Exactly solvable pieces for the spin-2 Heisenberg model on the plaquette square lattice, J = (1, 1/2)

Spins 2 sit on the infinite plaquette square lattice. Its 2D cell has four sites (A1 to A4), and A2(0,−1) is A2 shifted by (0,−1) cells. Each cell's eight bonds form two symmetry classes:
class 1, J₁ = 1: A1–A2, A1–A4, A2–A3, A3–A4 (making squares)
class 2, J₂ = 1/2: A1–A2(0,−1), A1–A4(−1,0), A2–A3(−1,0), A3–A4(0,1) (making squares)
H = Σ J Sᵢ·Sⱼ counts each bond once, with ħ = 1. Bound the ground-state energy per site, e.

Decimal bounds are rounded outwards (lower ones down, upper ones up). Gaps and percentages come from the printed numbers.

Let cₖ be the mean of ⟨S·S⟩ over class k. The classes have 1 and 1 bonds per site, so e = c₁ + (1/2)c₂. An operator inequality on a small piece, averaged over its symmetry copies, constrains c₁ and c₂ in any state. Minimizing e under such constraints gives a lower bound. A piece's sites are numbered as listed, and a sum of spins shares its letter with its quantum number.

Single bonds allow −6 ≤ c₁, c₂ ≤ 4, so e ≥ −9, with the optimum c = (−6, −6).

Stars.
(a) On the three-arm star {A1, A2, A4, A2(0,−1)}, K = S₂+S₃+S₄ and T = S₁+K give S₁·K = (1/2)T(T+1) − (1/2)K(K+1) − 3, with minimum −14 at (K, T) = (6, 4) (next −12 at (5, 3), then −10 at (4, 2)). Its bonds 1–2, 1–3 (class 1) and 1–4 (class 2) give 2c₁ + c₂ ≥ −14, which the last optimum's −18 violates.
By (a), e = (1/2)(2c₁ + c₂) ≥ −7, now at c = (−5, −4).

Complete multipartite pieces.
(b) On the square {A1, A3, A2, A4} (opposite corners first), K = S₁+S₂, L = S₃+S₄ and T = K+L give K·L = (1/2)T(T+1) − (1/2)L(L+1) − (1/2)K(K+1), with minimum −20 at (K, L, T) = (4, 4, 0) (next −19 at (4, 4, 1)). Its four bonds of class 1 give 4c₁ ≥ −20, which the last optimum's −20 just meets.
They gain nothing, as c = (−5, −4) still satisfies all 3 inequalities kept for these pieces. The others are 2c₁ + 2c₂ ≥ −20, from equal weights on the square {A1, A3(−1,0), A2, A4(−1,0)} (opposite corners first); and 4c₂ ≥ −20, from equal weights on the square {A1, A3(−1,−1), A2(0,−1), A4(−1,0)} (opposite corners first).

Trial states give upper bounds.
Put A2 and A4 down and A1 and A3 up in every cell. Then 4 of 4 and 4 of 4 bonds are antiparallel, so c = (−4, −4) and e ≤ −6.
On each antiparallel bond, with i up and j down, now apply exp(−2iθ SˣᵢSʸⱼ), and write s = sin θ, u = cos θ. These gates commute, and a partner of spin S shortens a site's mean spin by u^(2S). Summing 2S over a site's partners gives m = 16. With g = uᵐ⁻¹, a gated bond's ⟨S·S⟩ is multiplied by gᵢgⱼ + s(gᵢ + gⱼ):
  c₁ = −4u³⁰ − 8su¹⁵
  c₂ = −4u³⁰ − 8su¹⁵
At s = 0.06, c ≈ (−4.25655, −4.25655) and e ≤ −6.3848.
Or isolate the square {A1, A3, A2, A4}, repeated in every cell. Rotation-averaged ground states make all other bonds vanish. On {A1, A3, A2, A4}, the levels are those of (b). So e ≤ (−20)/4 = −5.

Each row keeps the pieces above it, except in the last column. Gaps run from the exact fractions above to the −6.3848 of the gated state, relative to its magnitude.
pieces added | inequalities kept for these pieces (the strongest for each left side) | e ≥ | gap | e ≥ from these and single bonds
single bonds | 4 | −9.0000 | 41% | −9.0000
stars | 5 | −7.0000 | 9.6% | −7.0000
complete multipartite pieces | 3 | −7.0000 | 9.6% | −7.5000
The last column also rests on:
  for complete multipartite pieces, e = (1/8)(4c₁) + (1/4)(2c₁ + 2c₂) ≥ −5/2 − 5 = −15/2
Of the inequalities kept in all rows together, four aren't printed above, as no bound in the table needs them.

So −7.0000 ≤ e ≤ −6.3848. With e ≤ −6.3848, single bonds and the lettered inequalities force −5.000 ≤ c₁ ≤ −3.384; c₂ ≤ −2.769.

Varying J₂ alone also uses:
  c₁ + 2c₂ ≥ −14, from equal weights on the three-arm star {A1, A2, A2(0,−1), A4(−1,0)}
  2c₁ + 2c₂ ≥ −18, from equal weights on the four-arm star {A1, A2, A4, A2(0,−1), A4(−1,0)}
The bound is then a broken line:
J₂ | optimal c | e ≥
0 to 1 | (−5, −4) | −5 − 4J₂
1 to 2 | (−4, −5) | −4 − 5J₂